Consistent marginals for the spin-1 Heisenberg chain with single-ion anisotropy and a field along x

Each site n ∈ ℤ has a spin Sₙ of length 1 (ħ = 1), and

H = Σₙ [Sₙ·Sₙ₊₁ + 0.25 (Sᶻₙ)² − 3 Sˣₙ].

Bound the ground-state energy per site, e, by requiring a cluster's density matrix to look translation invariant.

Gaps and percentages come from the printed, rounded numbers, unless stated otherwise.

On S₁S₂S₃, sharing each term equally among its copies gives

K = (1/2) (S₁·S₂ + S₂·S₃) + (1/12) [(Sᶻ₁)² + (Sᶻ₂)² + (Sᶻ₃)²] − Sˣ₁ − Sˣ₂ − Sˣ₃,

whose translates add up to H. The lowest of the 27 levels of K is −2.35102. So e ≥ −2.352 (bounds are verified and rounded outwards). Averaged over translations, the true state has the same reduced density matrix (marginal) on S₁S₂ and S₂S₃, and minimizing ⟨K⟩ under that condition raises the bound to −2.170. To see what matters, each row below requires one more operator to have the same mean on all its copies in the cluster. Each was picked for its gain and simplicity, from up to 13 tried at that step.

operator | copies' means in the previous optimal density matrix | e ≥ | part of the full gain so far
Sˣₙ | 0.77, −0.53, 0.77 | −2.173 | 98%

The multipliers of these conditions add terms that cancel between translates. Rounded, they give the certificate

K′ = 0.5 S₁·S₂ + 0.5 S₂·S₃ + 0.25 (Sᶻ₂)² − 0.75 Sˣ₁ − 1.5 Sˣ₂ − 0.75 Sˣ₃.

The lowest of the 27 levels of K′ is −2.1737. So e ≥ −2.174. The last row's −2.173 uses the multipliers before rounding, and the full −2.170 uses all the conditions, in separate certificates.

On S₁…S₄, equal shares give −2.272, and equal marginals on S₁S₂S₃ and S₂S₃S₄ give −2.106.

operator | copies' means in the previous optimal density matrix | e ≥ | part of the full gain so far | lost if only this row is dropped (from unrounded values)
Sˣₙ | 0.82, 0.18, 0.18, 0.82 | −2.111 | 97% | 39%
SˣₙSˣₙ₊₁ | 0.291, 0.311, 0.291 | −2.110 | 98% | 2%
(Sᶻₙ)² | 0.549, 0.604, 0.604, 0.549 | −2.108 | 99% | 1%

Rounded, the multipliers of these conditions give

K″ = 0.35 S₁·S₂ + 0.3 S₂·S₃ + 0.35 S₃·S₄ + 0.05 (Sᶻ₁)² + 0.075 (Sᶻ₂)² + 0.075 (Sᶻ₃)² + 0.05 (Sᶻ₄)² − 0.4 Sˣ₁ − 1.1 Sˣ₂ − 1.1 Sˣ₃ − 0.4 Sˣ₄ − 0.1 Sˣ₁Sˣ₂ + 0.2 Sˣ₂Sˣ₃ − 0.1 Sˣ₃Sˣ₄.

The lowest of the 81 levels of K″ is −2.1154. So e ≥ −2.116. The last row's −2.108 uses the multipliers before rounding, and the full −2.106 uses all the conditions, in separate certificates.

Matrix-product states of bond dimension χ give e ≤ −2.046 (χ = 2), −2.072 (χ = 4), −2.074 (χ = 8) and −2.075 (χ = 16 to 32). The best product state found has −2.0039, so the correlation energy is about 0.0711. The table's three lower bounds impose no condition, equal means for the terms of H, and equal marginals. The gap from the third to −2.075 is given relative to the correlation energy.

cluster | states | no condition | terms of H | marginals | gap | time
S₁S₂ | 9 | −2.314 | −2.314 | −2.314 | 336% | 0.3 s
S₁S₂S₃ | 27 | −2.352 | −2.171 | −2.170 | 134% | 0.02 s
S₁…S₄ | 81 | −2.272 | −2.107 | −2.106 | 44% | 0.1 s

Hence −2.106 ≤ e ≤ −2.075. The lower bound comes from the marginals on S₁…S₄, by a separate certificate that is not printed. On S₁…S₄, operators outside H close 3% of the gap left at −2.107.

uncertified mean | optimum on 3 spins | on 4 | trial state
Sₙ·Sₙ₊₁ | −0.337 | −0.266 | −0.276
(Sᶻₙ)² | 0.641 | 0.610 | 0.568
Sˣₙ | 0.664 | 0.664 | 0.647

The optimum has entropy under 0.01 bits on S₁S₂S₃ but 0.92 on S₁S₂, a drop that no translation-invariant state can have. On S₁…S₄ the drop is 0.33 bits.

With coefficient g on O = Sˣₙ, equal marginals within S₁…S₄ and freshly optimized trial states with χ ≤ 16 give:

g | e ≥ | e ≤ | product state | gap | ⟨O⟩ at the optimum | in the trial state
−0.75 | −1.343 | −1.265 | −0.949 | 25% | 0.005 | 0.100
−1.5 | −1.451 | −1.401 | −1.160 | 21% | 0.252 | 0.264
−3 | −2.106 | −2.075 | −2.0039 | 44% | 0.664 | 0.647
−4.5 | −3.378754 | −3.378670 | −3.378121 | 15% | 0.998 | 0.998
−6 | −4.877078 | −4.877070 | −4.876952 | 6.8% | 0.999 | 0.999